One electron on the bare nuclei of C₃H₇NO (SMILES CC(C)N=O)

The 12 nuclei of C₃H₇NO are fixed by this idealized Z-matrix, in bohr and degrees:
C1
C2 C1 2.9
C3 C2 2.9 C1 111
N4 C2 2.85 C1 109 C3 120
O5 N4 2.35 C2 112 C1 120
H6 C1 2.05 C2 111 C3 180
H7 C1 2.05 C2 111 C3 60
H8 C1 2.05 C2 112 C3 −60
H9 C2 2.05 C1 109 H6 60
H10 C3 2.05 C2 112 C1 60
H11 C3 2.05 C2 111 C1 180
H12 C3 2.05 C2 111 C1 −60
One nonrelativistic electron in ℝ³ has H = −½Δ − Σ Zᵢ/rᵢ in atomic units. We enclose the deepest levels of this ion, C₃H₇NO³⁹⁺.

Bounds are rounded outwards (lower ones down, upper ones up). Percentages come from the printed numbers.

Near a nucleus Z, the other 11 attract by Φ + U₁ + U₂ + …, where the multipole Uₗ has the angular mean square (Mₗrˡ)²/(2l+1), so M₁ is the field. Its 1s level should be near e = −Z²/2 − Φ. Distances are shown rounded, but all sums use them unrounded.
C1: Φ = 6/2.9 + 6/4.78 + 7/4.68 + 8/6.33 + 3×1/2.05 + 1/4.06 + 1/5.29 + 1/6.57 + 1/5.26 ≈ 8.324, so e ≈ −26.324. The fields, 0.71 from C2, 0.32 from N4, 0.26 from C3, 0.24 from H6 and 7 more, combine to M₁ = 1.23; M₂ = 0.240 and M₃ = 0.193.
C2: Φ = 2×6/2.9 + 7/2.85 + 8/4.32 + 4×1/4.11 + 2×1/4.13 + 1/2.05 ≈ 10.392, so e ≈ −28.392. The fields, 0.86 from N4, 0.71 from C1, 0.71 from C3, 0.43 from O5 and 7 more, combine to M₁ = 0.690; M₂ = 0.235 and M₃ = 0.264.
C3: Φ = 6/4.78 + 6/2.9 + 7/4.68 + 8/6.31 + 1/6.57 + 1/5.26 + 1/5.29 + 1/4.06 + 3×1/2.05 ≈ 8.329, so e ≈ −26.329. The fields, 0.71 from C2, 0.32 from N4, 0.26 from C1, 0.24 from H10 and 7 more, combine to M₁ = 1.23; M₂ = 0.240 and M₃ = 0.193.
N4: Φ = 2×6/4.68 + 6/2.85 + 8/2.35 + 1/5.16 + 1/6.49 + 2×1/5.18 + 1/4.04 + 1/5.15 + 1/6.48 ≈ 9.403, so e ≈ −33.903. The fields, 1.4 from O5, 0.74 from C2, 0.27 from C3, 0.27 from C1 and 7 more, combine to M₁ = 1.42; M₂ = 0.626 and M₃ = 0.322.
O5: Φ = 6/6.33 + 6/4.32 + 6/6.31 + 7/2.35 + 1/6.29 + 1/8.000 + 1/7.24 + 1/4.44 + 1/7.22 + 1/6.25 + 1/7.98 ≈ 7.337, so e ≈ −39.337. The fields, 1.3 from N4, 0.32 from C2, 0.15 from C3, 0.15 from C1 and 7 more, combine to M₁ = 1.92; M₂ = 0.607 and M₃ = 0.231.

Cutting space into disjoint balls and their exterior, with Neumann conditions, lowers every level. For a nucleus alone in a ball of radius d, the slopes of hydrogen's regular s and p solutions at Zd give floors, in units of Z²: O (d = 1) has its first two levels above −0.501×64 and −0.159×64; N (d = 0.8) has its first two levels above −0.503×49 and −0.181×49; C (d = 0.9) has its first two levels above −0.504×36 and −0.183×36; H (d = 0.6) has no level under −2.557. In N4's ball the others attract by at most Σ Z/(distance − 0.8) ≈ 2×6/3.88 + 6/2.05 + 8/1.55 + 1/4.36 + 1/5.69 + 2×1/4.38 + 1/3.24 + 1/4.35 + 1/5.68, which rounds up to 12.8. The exterior's potential is harmonic, so it is lowest on some ball's surface. For each ball, here are that attraction, the floors under its first two levels, and the floor under the potential on its surface.
ball | others | first | second | surface
C1, C3 | 11.5 | −29.7 | −18.1 | −18.2
C2 | 14.7 | −32.9 | −21.3 | −21.4
N4 | 12.8 | −37.5 | −21.7 | −21.6
O5 | 10.6 | −42.7 | −20.8 | −18.6
H9 (the worst H) | 13.1 | −15.7 | – | −14.8
So at most 5 levels lie under ρ = −21.7, set by N4's second level, and the ground energy is at least −42.7, against −800 for the united atom.

With that count, Temple's lower bound lies about σ²/(−21.7 − e) under the energy of a trial function with variance σ². A plain 1s has σ² ≈ M₁²/Z² + 9M₂²/2Z⁴ + 45M₃²/Z⁶. The factor 1 + Σ Uₗ(1/(lZ²) + r/((l+1)Z)), over l ≤ L, cancels those multipoles and gains about 9M₁²/4Z⁴ + 15M₂²/2Z⁶ + 525M₃²/8Z⁸.
C1: σ² ≈ 1.23²/36 + 0.240²/288 + 0.193²/1037 ≈ 0.042, and with every remainder bounded it is at most 0.043, costing 0.043/4.62 = 0.0093. Polarizing gains 0.0026 + 9.3×10⁻⁶ + 1.5×10⁻⁶, and leaves σ² ≤ 0.00048, 0.00013, 7.7×10⁻⁵ for L = 1, 2, 3.
C2: σ² ≈ 0.690²/36 + 0.235²/288 + 0.264²/1037 ≈ 0.013, and with every remainder bounded it is at most 0.014, costing 0.014/6.69 = 0.0021. Polarizing gains 0.00083 + 8.9×10⁻⁶ + 2.7×10⁻⁶, and leaves σ² ≤ 0.00029, 9.3×10⁻⁵, 1.3×10⁻⁵ for L = 1, 2, 3.
C3: σ² ≈ 1.23²/36 + 0.240²/288 + 0.193²/1037 ≈ 0.042, and with every remainder bounded it is at most 0.043, costing 0.043/4.63 = 0.0093. Polarizing gains 0.0026 + 9.3×10⁻⁶ + 1.5×10⁻⁶, and leaves σ² ≤ 0.00048, 0.00013, 7.7×10⁻⁵ for L = 1, 2, 3.
N4: σ² ≈ 1.42²/49 + 0.626²/534 + 0.322²/2614 ≈ 0.042, and with every remainder bounded it is at most 0.042, costing 0.042/12.2 = 0.0034. Polarizing gains 0.0019 + 2.5×10⁻⁵ + 1.2×10⁻⁶, and leaves σ² ≤ 0.00081, 8.5×10⁻⁵, 3.3×10⁻⁵ for L = 1, 2, 3.
O5: σ² ≈ 1.92²/64 + 0.607²/910 + 0.231²/5825 ≈ 0.058, and with every remainder bounded it is at most 0.059, costing 0.059/17.6 = 0.0034. Polarizing gains 0.0020 + 1.1×10⁻⁵ + 2.1×10⁻⁷, and leaves σ² ≤ 0.00060, 4.8×10⁻⁵, 3.4×10⁻⁵ for L = 1, 2, 3.

Lehmann's method treats the 5 functions together: if (H−λ)(H−ρ) is negative on the span of m of them, m levels lie between λ and ρ. Terms between sites are bounded by Cauchy–Schwarz. This and Ritz's upper bounds take 0.7 s of interval arithmetic. The table has each level's enclosure without polarization, its widths before rounding as L grows, and the best enclosure.
level | near | L=0 | widths at L=1, 2, 3 | best | width/Φ
1 | O5 | [−39.3404, −39.3370] | 3×10⁻⁵, 2×10⁻⁶, 2×10⁻⁶ | [−39.339084, −39.339082] | 3×10⁻⁵%
2 | N4 | [−33.9068, −33.9032] | 7×10⁻⁵, 7×10⁻⁶, 2×10⁻⁶ | [−33.905169, −33.905166] | 3×10⁻⁵%
3 | C2 | [−28.3937, −28.3916] | 4×10⁻⁵, 1×10⁻⁵, 2×10⁻⁶ | [−28.392441, −28.392438] | 3×10⁻⁵%
4 | C3 | [−26.3379, −26.3286] | 0.0001, 3×10⁻⁵, 2×10⁻⁵ | [−26.33130, −26.33127] | 0.0004%
5 | C1 | [−26.3334, −26.3241] | 0.0001, 3×10⁻⁵, 2×10⁻⁵ | [−26.32682, −26.32679] | 0.0004%

Only the rounding of the Z-matrix makes Φ differ within {C1, C3}, which symmetry would make equivalent. The C levels spread over at least 2.06, from C2 up to C1. To more digits C3's e is in [−26.3286361, −26.3286360], so level 4 lies between 0.00263 and 0.00267 below it. The balls' −42.7 was 8.5% too low.